Exactly solvable pieces for the SU(5) Heisenberg model on the trillium lattice

SU(5) spins, each with five colours, sit on the infinite trillium lattice (a chiral cubic net with three triangles at each site). Its 3D cell has four sites (A1 to A4), and A2(0,0,−1) is A2 shifted by (0,0,−1) cells. Each cell's twelve bonds are equivalent, with J = 1: A1–A2, A1–A2(0,0,−1), A1–A3, A1–A3(0,1,0), A1–A4, A1–A4(1,0,0), A2–A3, A2–A3(1,0,0), A2–A4(1,0,1), A2–A4(1,−1,1), A3–A4(0,−1,0), A3–A4(0,−1,1).
H = Σ J Pᵢⱼ counts each bond once, and Pᵢⱼ swaps two sites' colours. Bound the ground-state energy per site, e.

Decimal bounds are rounded outwards (lower ones down, upper ones up). Gaps and percentages come from the printed numbers.

Let p be the mean of ⟨P⟩ over the bonds. There are 3 bonds per site, so e = 3p. An operator inequality on a small piece, averaged over its symmetry copies, constrains p in any state. Minimizing e under such constraints gives a lower bound. A piece's sites are numbered as listed. The sum C of all swaps within a set equals Σ (column − row) over the boxes of its Young diagram, which has at most five rows, and subsets' diagrams combine by the Littlewood–Richardson rule. Diagrams are given by row lengths, in the order of the C terms.

Single bonds allow −1 ≤ p ≤ 1, so e ≥ −3, with the optimum p = −1.

Stars.
(a) On the six-arm star {A1, A2, A3, A4, A2(0,0,−1), A3(0,1,0), A4(1,0,0)}, P₁₂+P₁₃+P₁₄+P₁₅+P₁₆+P₁₇ = C(1…7) − C(2…7) has minimum −4, at [2,2,1³] [2,2,1,1] (C = −9, −5) and [3,1⁴] [3,1³] (C = −7, −3), and next −3, for example at [2³,1] [2³] (C = −6, −3). Its six bonds give 6p ≥ −4, which the last optimum's −6 violates.
By (a), e = (1/2)(6p) ≥ −2, now at p = −2/3.

Simplices gain nothing, as p = −2/3 still satisfies the one inequality kept for these pieces: 3p ≥ −3, from equal weights on the triangle {A1, A2, A3}.

Pieces with weighted inner bonds gain nothing, as p = −2/3 still satisfies both inequalities kept for these pieces: −3p ≥ −3, from weights 1 (2–3) and −2 (1–2, 1–3) on the triangle {A1, A2, A3}; and 3p ≥ −3, from weights 2 (1–2, 1–3) and −1 (2–3) on the triangle {A1, A2, A3}.

Trial states give upper bounds.
A group of n sites, antisymmetrized in n colours, has P = −1 inside. Between groups of n and m sites with s colours in common, ⟨P⟩ = s/(nm).
Colour {A1, A2(0,0,−1), A4(1,0,0)} with 1,2,3, {A2, A3(1,0,0), A4(1,−1,1)} with 2,4,5, {A1(0,0,1), A2(0,0,1), A3(0,0,1)} with 1,2,3 and {A1(0,0,2), A4(0,0,2), A3(0,1,2)} with 2,4,5, and repeat by (1,0,0), (0,1,0) and (0,0,3). Then p = (12 × (−1) + 16 × 1/9 + 8 × 1/3)/36 = −17/81, so e ≤ −17/27 < −0.6296.
Colour {A1, A2, A3, A2(0,0,−1), A4(1,0,0)} with 1,2,3,4,5 and {A1(0,0,1), A4(0,0,1), A3(0,1,1)} with 1,2,3, and repeat by (1,0,0), (0,1,0) and (0,0,2). Then p = (9 × (−1) + 13 × 1/5 + 2 × 1/3)/24 = −43/180, so e ≤ −43/60 < −0.7166.
Random colours have e = 3/5, and the second state gains 79/60 on that.

Each row keeps the pieces above it, except in the last column. Gaps run from the exact fractions above to the −43/60 of the second state, relative to that gain.
pieces added | inequalities kept for these pieces (the strongest for each left side) | e ≥ | gap | e ≥ from these and single bonds
single bonds | 2 | −3.0000 | 173% | −3.0000
stars | 1 | −2.0000 | 97% | −2.0000
simplices | 1 | −2.0000 | 97% | −3.0000
pieces with weighted inner bonds | 2 | −2.0000 | 97% | −3.0000

So −2.0000 ≤ e ≤ −0.7166.

With unweighted pieces alone, the bound depends on the number of colours as follows:
colours | inequalities that decide | e ≥
2 | 3p ≥ 0 (triangle) | 0
3 | 6p ≥ −2 (six-arm star) | −1
4 | 6p ≥ −3 (six-arm star) | −3/2
5 | 6p ≥ −4 (six-arm star) | −2
6 | 6p ≥ −5 (six-arm star) | −5/2
8 | p ≥ −1 (bond) | −3